Grand potential of free fermions on the square lattice with two types of bond at T = 1/2

The infinite square lattice has sites A, B, C and D in each cell (r₁,r₂). With a bare letter meaning cell 0, the bonds of type 1 are the translates of A–B, A–B(−1,0), A–C and A–C(0,−1); those of type 2 are the translates of B–D, B–D(0,−1), C–D and C–D(−1,0). Spinless fermions hop with the one-particle matrix h, whose elements are −2 on type 1 and −1 on type 2, with site energies 0 on A, B, C and 2 on D measured from the chemical potential. With Boltzmann's constant 1, bound W = 1/4 − T ln 2 − Ω, where Ω is the grand potential per site.

Bounds are rounded outwards (lower ones down, upper ones up), and the gaps between them come from the printed numbers.

Over h's eigenvalues ε, Ω = ⟨ε⟩/2 − T⟨ln 2cosh(ε/2T)⟩. So W is the mean of g(x) = (1/2) ln cosh(√x) over the spectrum of x = h². As a sum of T ln(1 + x/ν²) over Matsubara frequencies ν, g has derivatives of alternating sign. The absolute entries of h map the site weights (5, 4, 4, 4) to (32, 28, 28, 24), at most 7 times as much, so x ≤ 49.

Summing the squares in a row of hᵏ gives the diagonal of h²ᵏ.
At A, h²: 4×2² = 16; h⁴: 16² + 8×4² = 384; h⁶: 4×48² + 8×12² + 8×8² = 10880; h⁸: 384² + 4×160² + 4×136² + 4×48² + 8×20² + 8×16² + 8×8² = 338816.
At B and C, h²: 2×2² + 2×1² = 10; h⁴: 10² + 4×5² + 2×4² + 2×2² + 2×1² = 242; h⁶: 2×48² + 2×25² + 4×12² + 4×9² + 2×8² + 4² + 6×2² + 2×1² = 6928; h⁸: 242² + 4×154² + 2×130² + 2×74² + 2×60² + 4×33² + 8×25² + 4×20² + 4×16² + 4×8² + 2×4² + 2×1² = 217650.
At D, h²: 2² + 4×1² = 8; h⁴: 8² + 4×4² + 4×2² + 4×1² = 148; h⁶: 4×25² + 24² + 8×9² + 4×8² + 4×4² + 4×1² = 4048; h⁸: 148² + 4×136² + 4×60² + 4×52² + 16×20² + 4×18² + 4×4² + 4×1² = 128868.

For k = 0, 1, …, the moments mₖ = ⟨xᵏ⟩ begin 1, 11, 254, 7196, 225746, 7540716, 262929656, 9458556720. The means of (49 − x)xᵏ begin 38, 285, 5250, 126858, 3520838, 106565428.

A Gauss, Radau or Lobatto rule replaces the spectrum by a few weighted nodes with the same moments up to order K, fixing none, one or both ends of x's range as nodes. The others are the roots of a polynomial that is orthogonal under the weight which vanishes at those ends. The rule integrates a Hermite interpolant of g, whose remainder has one sign, so rules with a node at 0 give lower bounds and the others upper bounds.
K = 1: Lobatto gives (38/49) g(0) + (11/49) g(49), so W ≥ 0.707.
   Gauss gives g(11), so W ≤ 1.313.
K = 2: Radau gives (133/254) g(0) + (121/254) g(254/11), so W ≥ 0.979.
   Radau gives (76/83) g(15/2) + (7/83) g(49) ≈ 0.9384 + 0.2660, so W ≤ 1.205.
K = 3: Lobatto gives 0.4598 g(0) + 0.50595 g(350/19) + 0.03428 g(49) ≈ 0 + 0.910 + 0.108, so W ≥ 1.018.
   Gauss, from the roots of 133x² − 4402x + 14640, gives 0.7168 g(3.751) + 0.2832 g(29.35) ≈ 0.4531 + 0.6690, so W ≤ 1.123.
K = 4: Radau, from the roots of 2440x² − 109237x + 926178, gives 0.3718 g(0) + 0.45304 g(11.362) + 0.1752 g(33.41) ≈ 0 + 0.6068 + 0.4456, so W ≥ 1.052.
   Radau, from the roots of 39425x² − 1108118x + 2864010, gives 0.65358 g(2.8796) + 0.33049 g(25.227) + 0.01593 g(49) ≈ 0.3388 + 0.7154 + 0.0502, so W ≤ 1.105.
K = 5: Lobatto, from the roots of x² − 39.2729x + 278.333, gives 0.3398 g(0) + 0.43197 g(9.2799) + 0.22063 g(29.993) + 0.007632 g(49) ≈ 0 + 0.5087 + 0.5277 + 0.0241, so W ≥ 1.060.
   Gauss, from the roots of 1032993x³ − 57265388x² + 756810482x − 1212924378, gives 0.5543 g(1.854) + 0.3299 g(17.60) + 0.1158 g(35.98) ≈ 0.203 + 0.578 + 0.307, so W ≤ 1.088.

Gaps are relative to the last row's midpoint, W ≈ 1.07, and some odd K are skipped.
K | W ≥ | W ≤ | gap/W
6 | 1.068 | 1.084 | 1.5%
7 | 1.0708 | 1.0790 | 0.77%
8 | 1.0728 | 1.0776 | 0.45%
10 | 1.0740 | 1.0755 | 0.14%
12 | 1.07439 | 1.07488 | 0.046%
14 | 1.07451 | 1.07467 | 0.015%
16 | 1.074553 | 1.074608 | 0.0051%
18 | 1.074570 | 1.074589 | 0.0018%
20 | 1.0745755 | 1.0745822 | 0.00063%
These rules and 20 exact moments took 0.2 s. The high-temperature series begins 11/4 − 127/12 + 3598/45 − 1918841/2520 ≈ −689.3, with growing terms. At K = 8, knowing only x ≤ 98 gives W ≤ 1.0784, and having no ceiling W ≤ 1.0790, which multiply the gap by 1.2 and 1.3.

The derivatives of ½√x tanh(√x/2T) and of √x alternate too. At K = 20, the first gives the energy −1.077933 ≤ ⟨H − μN⟩ ≤ −1.077866 per site, hence for the entropy s = (⟨H − μN⟩ − Ω)/T, 0.18643 ≤ s ≤ 0.18658. The second gives −1.121 ≤ Ω ≤ −1.104 at T = 0.